Ground-state phase diagram of the hard-core lattice gas on the chain

The infinite chain has a site at every integer x, and R is the distance between two sites. Each site has an occupation n = 0 or 1, and H = Σ V nᵢnⱼ − Σ μ nᵢ, counting each pair once, with couplings labelled by symmetry class. No two particles may form a pair of class 1 or 2.

class | R² | example | pairs per site
1 | 1 | 0 to 1 | 1
2 | 4 | 0 to 2 | 1
3 | 9 | 0 to 3 | 1
4 | 16 | −3 to 1 | 1

Bound the ground-state energy per site, E₀, for all real V₃, V₄ and μ.

With spatial averages θ = ⟨n⟩ and P = ⟨nᵢnⱼ⟩, the energy per site is E = −μθ + V₃P₃ + V₄P₄. An inequality that holds in every state of a small cluster can be averaged over all the cluster's symmetry images. That makes it a linear constraint on these moments in any configuration, periodic or not. Below, a, b, c, … are the values on a cluster's sites, in order, and brackets give the classes of their pairs.

On the straight row a at −3, b at 0, c at 1 [bc excluded; ab in class 3; ac in 4], the integer N = b+c−a has ⟨N⟩ = θ and ⟨N²⟩ = 3θ − 2P₃ − 2P₄, so N(N−1) ≥ 0 gives L₁ = θ − P₃ − P₄ ≥ 0.
On the straight row a at −1, b at 0, c at 1, d at 2, e at 3 [ab, ac, bc, bd, cd, ce, de excluded; ad, be in 3; ae in 4], N = a+b+c+d+e has ⟨N⟩ = 5θ and ⟨N²⟩ = 5θ + 4P₃ + 2P₄, so (N−1)(N−2) ≥ 0 gives L₂ = 1 − 5θ + 2P₃ + P₄ ≥ 0.

These, with the obvious P₃ ≥ 0 and P₄ ≥ 0, enclose a polytope with 4 vertices. As E is linear, its least value at a vertex bounds E₀ from below.

vertex | k with Lₖ = 0 | θ | P₃ | P₄ | E
I | 1 | 0 | 0 | 0 | 0
II | 1, 2 | 1/3 | 1/3 | 0 | (V₃ − μ)/3
III | 1, 2 | 1/4 | 0 | 1/4 | (V₄ − μ)/4
IV | 2 | 1/5 | 0 | 0 | −μ/5

Periodic structures realize these:
I: the empty lattice.
II: particles only where x ≡ 0 mod 3 (3-site cell).
III: particles only where x ≡ 0 mod 4 (4-site cell).
IV: particles only where x ≡ 0 mod 5 (5-site cell).

As all 4 are realized, the bound is always exact. A realized vertex is a ground state wherever no adjacent vertex (in brackets) is lower:
I: V₃ ≥ μ (II), V₄ ≥ μ (III), μ ≤ 0 (IV).
II: μ ≥ V₃ (I), 3V₄ + μ ≥ 4V₃ (III), 2μ ≥ 5V₃ (IV).
III: μ ≥ V₄ (I), 4V₃ ≥ 3V₄ + μ (II), μ ≥ 5V₄ (IV).
IV: μ ≥ 0 (I), 5V₃ ≥ 2μ (II), 5V₄ ≥ μ (III).

The last table starts from the box in which each moment has its own range, and admits the Lₖ by cluster size. It counts the region's vertices and those that a structure realizes. The searches whose results were kept took under 0.01 s, with candidate clusters and inequalities already listed.

inequalities | vertices | realized | relative volume
none | 8 | 1 | 360
up to 3 sites | 4 | 1 | 60.0
up to 5 sites | 4 | 4 | 1.00